A lower bound worked in full for triplet ethylenedione (OCCO) with C1–O1 at 1.4 Å, (4e, 4o)

The model geometry, chosen for the triplet, is linear, with these bond lengths in Å: C1–O1, C2–O2 1.19; C1–C2 1.29. From there C1–O1 is set to 1.4 Å, the pieces moving rigidly. H is the Coulomb Hamiltonian of 4 electrons in the 4 natural orbitals of a ³A₂ CASSCF/cc-pVDZ solution, with 12 inner orbitals (8 a₁, 2 b₁, 2 b₂) kept full.

Orbitals (C2v labels; main atomic weights):
1 (a₁): σ(C1–O1); O1 2p 58%, C1 2p 23%
2 (b₁), 3 (b₂): mixed π; C1 2p 37%, C2 2p 23%, O1 2p 21%
4 (a₁): σ*(C1–O1); O1 2p 38%, C1 2s 29%

With E_pq = Σ_σ a†_pσ a_qσ, and leaving out the constant energy of the nuclei and inner orbitals, H = Σ h_pq E_pq + ½ Σ (pq|rs)(E_pq E_rs − δ_qr E_ps). The integrals below, rounded to whole millihartrees (mEh), define this finite model, whose lower bounds say nothing about the continuum. Those not related to them by permutation symmetry are zero.
h₁₁ = −2204, h₂₂ = −1541, h₃₃ = −1541, h₄₄ = −1465, h₁₄ = 9
(11|11) = 680, (22|22) = 400, (33|33) = 400, (44|44) = 758, (11|22) = 382, (11|33) = 382, (11|44) = 697, (22|33) = 373, (22|44) = 408, (33|44) = 408
(12|12) = 11, (13|13) = 11, (14|14) = 199, (23|23) = 13, (24|24) = 19, (34|34) = 19
(11|14) = 40, (12|24) = −6, (13|34) = −6, (14|22) = −26, (14|33) = −26, (14|44) = 65

Enclose its lowest triplet energy E by a trial state and a certificate short enough to check.

Energy bounds are rounded outwards (lower ones down, upper ones up), and floors on eigenvalues and the certificate's constant are rounded down. Gaps come from the printed energies.

The determinant Φ with occupations |2110⟩ and parallel open spins has E₀ = 2h₁₁ + h₂₂ + h₃₃ + (11|11) + 2(11|22) + 2(11|33) + (22|33) − (12|12) − (13|13) − (23|23) = −4944. These orthogonal functions have its spin:
E₄₁²Φ/2, with coupling to Φ (14|14) = 199, lies −2h₁₁ + 2h₄₄ − (11|11) + (44|44) − 2(11|22) − 2(11|33) + 2(22|44) + 2(33|44) + (12|12) + (13|13) − (24|24) − (34|34) = 1644 above it
On Φ and these, H − E₀ has the lower triangle [0; 199, 1644]. The coefficients 1, −0.12 give E ≤ −4944 − 24.0864/1.0144 ≤ −4967.74. Full CI, which is numerically exact, gives E ≤ −4968.016, so the correlation energy E₀ − E is 24.016 mEh.

On 4 electrons, H is a sum over pairs of K = (h + h′)/3 + v, where h and h′ act on the pair's two electrons and v is their repulsion. A triplet has on average 2 singlet and 4 triplet pairs. Each costs at least K's lowest eigenvalue for its spin (the D condition). The normalized pair 11 has 2×(−2204)/3 + 680 = −789.3, and 12 has (−2204 − 1541)/3 + 382 ± 11. Here are K's blocks, as rounded lower triangles, each with a floor on its eigenvalues that was proved by exact elimination.
Singlet 11, 14, 22, 33, 44: [−789.3; 60.8, −327.0; 11.0, −8.5, −627.3; 11.0, −8.5, 13.0, −627.3; 199.0, 96.2, 19.0, 19.0, −218.7] ≥ −853.8
Singlet 12, 24: [−855.3; −29.0, −575.0] ≥ −858.4
Singlet 13, 34: [−855.3; −29.0, −575.0] ≥ −858.4
Singlet 23: at least −641.4
Triplet 12, 24: [−877.3; 17.0, −613.0] ≥ −878.5
Triplet 13, 34: [−877.3; 17.0, −613.0] ≥ −878.5
Triplet 14: −725.0
Triplet 23: at least −667.4
So E ≥ −2×858.4 − 4×878.5 = −5230.8, a gap of 1094% of the correlation energy.

Holes give the Q condition. The full shell has the Fock elements F₁₁ = −2204 + 680 + 2×382 − 11 + 2×382 − 11 + 2×697 − 199 = 1177, F₂₂ = −1541 + 400 + 2×382 − 11 + 2×373 − 13 + 2×408 − 19 = 1142, F₃₃ = −1541 + 400 + 2×382 − 11 + 2×373 − 13 + 2×408 − 19 = 1142, F₄₄ = −1465 + 758 + 2×697 − 199 + 2×408 − 19 + 2×408 − 19 = 2082 and F₁₄ = 22, and the energy tr(h + F) = −1208. Its 4 holes have −F for h and the same repulsion, and form 2 singlet and 4 triplet pairs.
Singlet 11, 14, 22, 33, 44: [−104.7; 46.2, −190.3; 11.0, −8.5, −361.3; 11.0, −8.5, 13.0, −361.3; 199.0, 81.6, 19.0, 19.0, −630.0] ≥ −706.0
Singlet 12, 24: [−380.0; −39.3, −647.7] ≥ −653.4
Singlet 13, 34: [−380.0; −39.3, −647.7] ≥ −653.4
Singlet 23: at least −375.4
Triplet 12, 24: [−402.0; 27.3, −685.7] ≥ −688.4
Triplet 13, 34: [−402.0; 27.3, −685.7] ≥ −688.4
Triplet 14: at least −588.4
Triplet 23: at least −401.4
So E ≥ −1208 − 2×706.0 − 4×688.4 = −5373.6, a gap of 1689%.

Subtracting squares first does better. Let γ_pq = ⟨E_pq⟩ and Γ_pq,rs = Σ_στ ⟨a†_pσ a†_qτ a_sτ a_rσ⟩ = Γ_qp,sr = Γ_rs,pq in a real state, so that ⟨H⟩ = Σ h_pq γ_pq + ½ Σ (pr|qs) Γ_pq,rs. ‖B‖² is ⟨B†B⟩ summed over any spin components, P†_pq = a†_p↑a†_q↓ + a†_q↑a†_p↓ (one term if p = q), and σ_pq = a†_p σ a_q with Pauli's matrices.
s₁ = ‖P†₁₄ + 0.4P†₁₁ + 0.05P†₄₄‖² = 2.1625 − 1.16γ₁₁ − 1.0025γ₄₄ − 0.9γ₁₄ + 0.08Γ₁₁,₁₁ + Γ₁₄,₁₄ + Γ₁₄,₄₁ + 0.00125Γ₄₄,₄₄ + 0.8Γ₁₁,₁₄ + 0.02Γ₁₁,₄₄ + 0.1Γ₁₄,₄₄
s₂ = ‖P†₁₁ − 0.41P†₁₄ + 0.12P†₄₄‖² = 1.3506 − 1.1681γ₁₁ − 0.1825γ₄₄ + 0.9184γ₁₄ + 0.5Γ₁₁,₁₁ + 0.1681Γ₁₄,₁₄ + 0.1681Γ₁₄,₄₁ + 0.0072Γ₄₄,₄₄ − 0.82Γ₁₁,₁₄ + 0.12Γ₁₁,₄₄ − 0.0984Γ₁₄,₄₄
s₃ = ‖σ₁₄ − 0.12σ₄₁ + 0.02σ₂₂ + 0.02σ₃₃‖² = 0.0432γ₁₁ + 0.0012γ₂₂ + 0.0012γ₃₃ + 3γ₄₄ − 2.0288Γ₁₄,₁₄ − 1.0144Γ₁₄,₄₁ − 0.0012Γ₂₂,₂₂ − 0.0008Γ₂₃,₂₃ − 0.0016Γ₂₃,₃₂ − 0.0012Γ₃₃,₃₃ + 0.72Γ₁₁,₄₄ − 0.0704Γ₁₂,₂₄ − 0.0352Γ₁₂,₄₂ − 0.0704Γ₁₃,₃₄ − 0.0352Γ₁₃,₄₃
s₄ = ‖P†₂₂ + P†₃₃ + 0.65P†₁₁‖² = 2.4225 − 0.4225γ₁₁ − γ₂₂ − γ₃₃ + 0.21125Γ₁₁,₁₁ + 0.5Γ₂₂,₂₂ + 0.5Γ₃₃,₃₃ + 0.65Γ₁₁,₂₂ + 0.65Γ₁₁,₃₃ + Γ₂₂,₃₃
s₅ = ‖P†₃₃ − P†₂₂‖² = 2 − γ₂₂ − γ₃₃ + 0.5Γ₂₂,₂₂ + 0.5Γ₃₃,₃₃ − Γ₂₂,₃₃

In ⟨H⟩ − 346.9s₁ − 209.7s₂ − 176s₃ − 13.2s₄ − 2.8s₅, these coefficients change:
constant: −2.1625×346.9 − 1.3506×209.7 − 2.4225×13.2 − 2×2.8 ≥ −1070.97
γ₁₁: −2204 + 1.16×346.9 + 1.1681×209.7 − 0.0432×176 + 0.4225×13.2 ≈ −1558.67
γ₂₂: −1541 − 0.0012×176 + 13.2 + 2.8 ≈ −1525.21
γ₃₃: −1541 − 0.0012×176 + 13.2 + 2.8 ≈ −1525.21
γ₄₄: −1465 + 1.0025×346.9 + 0.1825×209.7 − 3×176 ≈ −1606.96
γ₁₄: 18 + 0.9×346.9 − 0.9184×209.7 ≈ 137.62
Γ₁₁,₁₁: 340 − 0.08×346.9 − 0.5×209.7 − 0.21125×13.2 ≈ 204.61
Γ₁₄,₁₄: 697 − 346.9 − 0.1681×209.7 + 2.0288×176 ≈ 671.92
Γ₁₄,₄₁: 199 − 346.9 − 0.1681×209.7 + 1.0144×176 ≈ −4.62
Γ₂₂,₂₂: 200 + 0.0012×176 − 0.5×13.2 − 0.5×2.8 ≈ 192.21
Γ₂₃,₂₃: 373 + 0.0008×176 ≈ 373.14
Γ₂₃,₃₂: 13 + 0.0016×176 ≈ 13.28
Γ₃₃,₃₃: 200 + 0.0012×176 − 0.5×13.2 − 0.5×2.8 ≈ 192.21
Γ₄₄,₄₄: 379 − 0.00125×346.9 − 0.0072×209.7 ≈ 377.06
Γ₁₁,₁₄: 80 − 0.8×346.9 + 0.82×209.7 ≈ −25.57
Γ₁₁,₂₂: 11 − 0.65×13.2 = 2.42
Γ₁₁,₃₃: 11 − 0.65×13.2 = 2.42
Γ₁₁,₄₄: 199 − 0.02×346.9 − 0.12×209.7 − 0.72×176 ≈ 40.18
Γ₁₂,₂₄: −12 + 0.0704×176 ≈ 0.39
Γ₁₂,₄₂: −52 + 0.0352×176 ≈ −45.8
Γ₁₃,₃₄: −12 + 0.0704×176 ≈ 0.39
Γ₁₃,₄₃: −52 + 0.0352×176 ≈ −45.8
Γ₁₄,₄₄: 130 − 0.1×346.9 + 0.0984×209.7 ≈ 115.94
Γ₂₂,₃₃: 13 − 13.2 + 2.8 = 2.6
Sharing each, unrounded, among its equal moments gives new integrals, and a new K.
Singlet 11, 14, 22, 33, 44: [−629.90; 14.36, −387.91; 2.42, −8.49, −632.39; 2.42, −8.49, 2.60, −632.39; 40.18, 114.42, 19.00, 19.00, −317.20] ≥ −634.99
Singlet 12, 24: [−634.96; 0.23, −617.06] ≥ −634.97
Singlet 13, 34: [−634.96; 0.23, −617.06] ≥ −634.97
Singlet 23: at least −630.39
Triplet 12, 24: [−656.96; 0.16, −655.06] ≥ −656.98
Triplet 13, 34: [−656.96; 0.16, −655.06] ≥ −656.98
Triplet 14: at least −378.68
Triplet 23: at least −656.95
So E ≥ −1070.97 − 2×634.99 − 4×656.98 = −4968.87, a gap of 3.6%, and with the short trial state −4968.87 ≤ E ≤ −4967.74.

What each square buys, with the weights optimized afresh each time:
square | E ≥ with those up to it | E ≥ with all but it
s₁ | −5188 | −5208
s₂ | −5041.9 | −5173
s₃ | −4975.2 | −5041.9
s₄ | −4969.1 | −4974.9
s₅ | −4968.8 | −4969.1

A semidefinite program over all squares of aa, a†a† and a†a (DQG) certifies −4968.167 (a gap of 0.63%, in 0.04 s). Adding T1 and T2′, the sums of two squares of cubic operators whose three-electron terms cancel, gives −4968.017 (exact but for rounding).